24 spin-polarized electrons on Haldane's sphere at 2l = 30 with V₃ repulsion

N = 24 spin-polarized electrons share the 31 orbitals of one Landau level on a sphere, a finite shell with l = 15. That is the value 2l = (5/4) N of the conjugate Laughlin ν = 4/5 state. With n_m the number of pairs of angular momentum 2l − m (m odd), and Haldane's pseudopotentials V_m as coefficients,
H = n₃.
Bound the ground-state energy E.

Bounds are rounded outwards (lower ones down, upper ones up), and the certificate's constant down. Gaps come from the printed numbers.

The 15 numbers n_m ≥ 0 sum to 276. Spread evenly over the pair states they give 32.64516, the mean energy of all 2,629,575 states. The occupations 0011111111111100011111111111100 of the L_z orbitals give E ≤ 30.63415. An unrestricted determinant (0.4 s) gives E ≤ 30.23028. The best vector in 48,417 occupation states (210 s) gives E ≤ 30.16130. Gaps to the best upper bound are given as shares of the 2.48386 gained below that mean.

Minimizing ⟨H⟩ over mean n_m, under conditions that every state obeys, bounds E from below. The rank-k density multipole has the square G_k = 24 + 2 Σ R_k(m) n_m ≥ 0, where the 6j symbol in R_k(m) = 31(−1)^m{15 15 30−m; 15 15 k} makes it a polynomial in x = (30 − m)(31 − m)/480 − 1: R₁ = x, R₂ = (480 x² + x − 160)/319. The seven holes form h_m = n_m − (17/31) w_m ≥ 0 pairs in a channel of w_m states, so n₁ ≥ 1003/31, n₃ ≥ 935/31, n₅ ≥ 867/31 and so on.
The G_k with k ≤ 8 leave the bound at the trivial 0.
With G₁, …, G₁₀ alone, the minimum 18.75071 has n₁ ≈ 36.64, n₃ ≈ 18.750716, n₅ ≈ 45.03, n₇ ≈ 4.82, n₉ ≈ 66.97, n₁₃ ≈ 18.75, n₁₅ ≈ 38.34, n₂₁ ≈ 21.46, n₂₃ ≈ 16.20 and n₂₉ ≈ 9.03, where R₁₀ ≈ −0.170, −0.179, 0.081, 0.129, −0.262, 0.238, −0.143, 0.306, −0.102, 0.771 and G₁ = G₂ = G₃ = G₅ = G₆ = G₇ = G₈ = G₉ = G₁₀ = 0. Dually, with rounded multipliers, every V_m ≥ 0.2472 + 0.5931 R₁ + 0.5156 R₂ + 0.2018 R₃ + 0.1006 R₅ + 0.4268 R₆ + 0.7161 R₇ + 0.7416 R₈ + 0.5699 R₉ + 0.2607 R₁₀, and Σ R_k n_m ≥ −12, so E ≥ 276·0.2472 − 12·4.1262 ≥ 18.71280.
Each row gives the bound, and the multipole that its minimum violates most, both from unrounded n_m.
conditions | E ≥ | gap | worst multipole | time
G_k, k ≤ 8 | 0.00000 | 1214% | G₉ = −127 | 3 ms
G_k, k ≤ 10 | 18.75071 | 459% | G₁₄ = −28 | 5 ms
G_k, k ≤ 12 | 19.70945 | 421% | G₁₄ = −47 | 7 ms
G_k, k ≤ 16 | 20.56294 | 386% | G₂₂ = −8.0 | 7 ms
G_k, k ≤ 20 | 20.56490 | 386% | G₂₂ = −6.4 | 8 ms
G_k, k ≤ 28 | 21.02507 | 368% | all ≥ 0 | 20 ms
all G_k, holes | 30.16129 | 0.00040% | all ≥ 0 | 0.6 s

A rounded certificate for the full linear program subtracts
h₃
from H, leaving the constant 30.16129032 and pair energies ≥ 0.00000000. So E ≥ 0 + 30.16129032 ≥ 30.16129.

In all, 30.16129 ≤ E ≤ 30.16130.

The mean n_m for m ≤ 19 at each optimum, and the structure factor from all the unrounded n_m (uncertified):
m | x | spread evenly | linear program | best trial
1 | 0.81 | 35.02 | 38.84 | 34.77
3 | 0.58 | 32.65 | 30.16 | 30.16
5 | 0.35 | 30.27 | 29.89 | 30.10
7 | 0.15 | 27.90 | 25.77 | 27.79
9 | −0.04 | 25.52 | 23.58 | 25.96
11 | −0.21 | 23.15 | 21.39 | 23.93
13 | −0.36 | 20.77 | 19.19 | 21.56
15 | −0.50 | 18.40 | 17.34 | 18.95
17 | −0.62 | 16.03 | 19.48 | 16.34
19 | −0.73 | 13.65 | 12.61 | 13.90
G_k/24 for k = 1, …, 12, linear program: 0, 0.89, 0.28, 0, 0.34, 0, 0, 0.16, 0, 0.32, 0.16, 0.45.
Best trial: 0.01, 0.16, 0.41, 0.30, 0.23, 0.21, 0.19, 0.19, 0.22, 0.28, 0.30, 0.30.

Adding ⟨H⟩ ≤ 30.1613 and extremizing each quantity proves that every ground state has 32.35 ≤ ⟨n₁⟩ ≤ 41.24, ⟨G₃⟩ ≤ 20.70 and G₁ ≤ 24.1. As L(L + 1) = 240 G₁, its angular momentum is L ≤ 75, out of a possible 84.